A donor in a parabolic dot

The confinement has ω_x = 0.25, ω_y = 0.5 and ω_z = 1. In effective atomic units and without spin, H = ½p² + 0.03125x² + 0.125y² + ½z² − 1/r. Enclose E, the lowest level with even parity under x → −x, odd parity under y → −y and even parity under z → −z, in the 3D continuum.

Bounds, including intermediate ones, are rounded outwards (lower ones down, upper ones up), and each ε up to which W ≥ 0 is proved is rounded down. Gaps and percentages come from the printed numbers.

Expanded, H = H₀ − 1/r with H₀ = ½p² + 0.03125x² + 0.125y² + ½z². Its normal modes have Ω = 0.25 along x; Ω = 0.5 along y, with one quantum of 0.5 for the odd parity; Ω = 1 along z. So its spectrum in the sector starts at E₀ = 1.375.

Dropping the harmonic terms leaves the Coulomb level n = 2, so E ≥ −1/8. Giving 0.185p² to the attraction puts its level n = 2 at −0.125/0.37. Then H₀ − 0.185p² starts at 1.375·√0.63 ≥ 1.0913. Together, E ≥ 0.7534. From above, the trial function r e^(−λr) with nℓ, abs(m) = 2p, 1 has ⟨H⟩ = 0.5λ² − 0.5λ + (87/64)/λ², and λ = 1.4 gives E ≤ 0.9736.

To prove E ≥ ε, show that H − ε has no negative eigenvalue. For a share t of the kinetic energy, write H − ε = [t(p² + λ²)/2 − 1/r] + W. The bracket is diagonal in the Sturmians, which are Coulomb functions with the common exponent λ and ⟨1/r⟩ = 1. Its entries are tλn − 1, with n = radial nodes + ℓ + 1, so only the first few are negative. If W ≥ 0, then W ≥ WP(PWP)⁻¹PW for any projector P (Aronszajn), and with P on a few Sturmians that leaves a finite matrix. For one function φ, with w = ⟨s, Wφ⟩ on each Sturmian s, the determinant changes sign, so that one negative eigenvalue is lifted, if ⟨φ, Wφ⟩ + Σw²/(tλn − 1) < 0. Sturmians left out of a table have w = 0.

Take t = 0.248, λ = 1.8 and ε = 0.79. Then H₀ − 0.124p² starts at 1.375·√0.752 ≥ 1.1923. That is at least ε + tλ²/2 = 1.19176, so W ≥ 0. For the single Sturmian φ with nℓ, abs(m) = 2p, 1,
  Wφ = [2.7072/r − 2.41 + 0.03125x² + 0.125y² + ½z²]φ.
The table has each operator's element between s and φ at λ = 1. By scaling, w is their sum with the weights −2.41/1.8 ≈ −1.3389, 0.03125/1.8³ ≈ 0.0053584, 0.125/1.8³ ≈ 0.021433 and 0.5/1.8³ ≈ 0.085734, plus 2.7072 for s = φ.
s (nℓ, abs(m)) | overlap | x² | y² | z² | w | tλn − 1 | w²/(tλn − 1)
2p, 1 | 2 | 3 | 9 | 3 | 0.4956 | −0.1072 | −2.291
3p, 1 | −1 | −9/2 | −27/2 | −9/2 | 0.6396 | 0.3392 | 1.206
4p, 1 | 0 | 9√10/10 | 27√10/10 | 9√10/10 | 0.4423 | 0.7856 | 0.2490
4f, 3 | 0 | 6 | −6 | 0 | −0.09645 | 0.7856 | 0.01184
4f, 1 | 0 | −2√15/5 | −6√15/5 | 8√15/5 | 0.4234 | 0.7856 | 0.2282
5p, 1 | 0 | −3√5/10 | −9√5/10 | −3√5/10 | −0.1042 | 1.232 | 0.008813
5f, 3 | 0 | −3√2/2 | 3√2/2 | 0 | 0.03410 | 1.232 | 9.4e-4
5f, 1 | 0 | √30/10 | 3√30/10 | −2√30/5 | −0.1497 | 1.232 | 0.01819
The last column and ⟨φ, Wφ⟩ = 0.4956 add up to −0.072 < 0. That lifts the bracket's only negative entry, so E ≥ 0.79.

Now P takes all Sturmians with n ≤ N. The upper bound is Rayleigh–Ritz's in the same shells, with its own λ, and both are checked in interval arithmetic.
N | functions | λ | t | lower | upper | gap/binding | seconds, given λ
2 | 1 | 1.7 | 0.266 | 0.793 | 0.98 | 0.33 | 0.01
3 | 2 | 2.3 | 0.172 | 0.796 | 0.900 | 0.18 | 0.01
4 | 5 | 1.8 | 0.2426 | 0.8035 | 0.828 | 0.043 | 0.02
6 | 14 | 2 | 0.2086 | 0.80581 | 0.8087 | 0.0051 | 0.02
8 | 30 | 2.5 | 0.1481 | 0.80629 | 0.80670 | 7.2e-4 | 0.03
11 | 70 | 3 | 0.1091 | 0.806415 | 0.8064559 | 7.2e-5 | 0.07
15 | 168 | 3 | 0.1091 | 0.80644759 | 0.806448435 | 1.5e-6 | 0.3
21 | 440 | 3 | 0.1 | 0.80644836199 | 0.80644836299 | 1.8e-9 | 0.4
The binding energy obeys 0.56855163701 ≤ E₀ − E ≤ 0.56855163801, and relative gaps use its lower end. The earlier lower bounds fall short of the best upper one by 164% (free atom), 9.3% (shared kinetic energy) and 2.9% (one-function projection).

Keeping only the lowest angular momenta, at N = 11 and the same λ, with t searched afresh:
max ℓ | its weight in ψ at N = 21 (uncertified) | lower | upper
1 | 0.9500 | 0.795 | 0.882
3 | 0.0473 | 0.8053 | 0.8133
5 | 0.0025 | 0.80634 | 0.80706
7 | 1.5e-4 | 0.806377 | 0.806504

At N = 11 and λ = 3, a small t leaves more Sturmians with tλn < 1, and a large t makes W ≥ 0 fail sooner:
t | 1/(tλ) | W ≥ 0 is proved up to ε = | lower
0.01 | 33.3 | 1.3231 | none found
0.03 | 11.1 | 1.2192 | 0.8032
0.06 | 5.56 | 1.0631 | 0.80627
0.1091 | 3.06 | 0.8068 | 0.806415
0.21 | 1.59 | 0.2771 | 0.276

The best Ritz function's moments (uncertified), with the first trial's in brackets, are ⟨1/r⟩ ≈ 0.623 (0.700), ⟨x²⟩ ≈ 1.16 (0.765), ⟨y²⟩ ≈ 2.36 (2.30) and ⟨z²⟩ ≈ 0.456 (0.765).

Other levels, bounded the same way:
sector | level | lower | upper | level − E ≥ | ≤
even in x, even in y, even in z | 1 | −0.15331 | −0.15330 | −0.95976 | −0.95974
even in x, even in y, odd in z | 1 | 1.23001 | 1.23008 | 0.42356 | 0.42364
odd in x, even in y, even in z | 1 | 0.62627 | 0.62628 | −0.18018 | −0.18016

Varying a factor on the confining frequencies:
factor | E₀ | binding at least | at most
0.3 | 0.4125 | 0.33759 | 0.33760
0.7 | 0.9625 | 0.48469 | 0.48472
1 | 1.375 | 0.56855 | 0.56856
1.4 | 1.925 | 0.66286 | 0.66287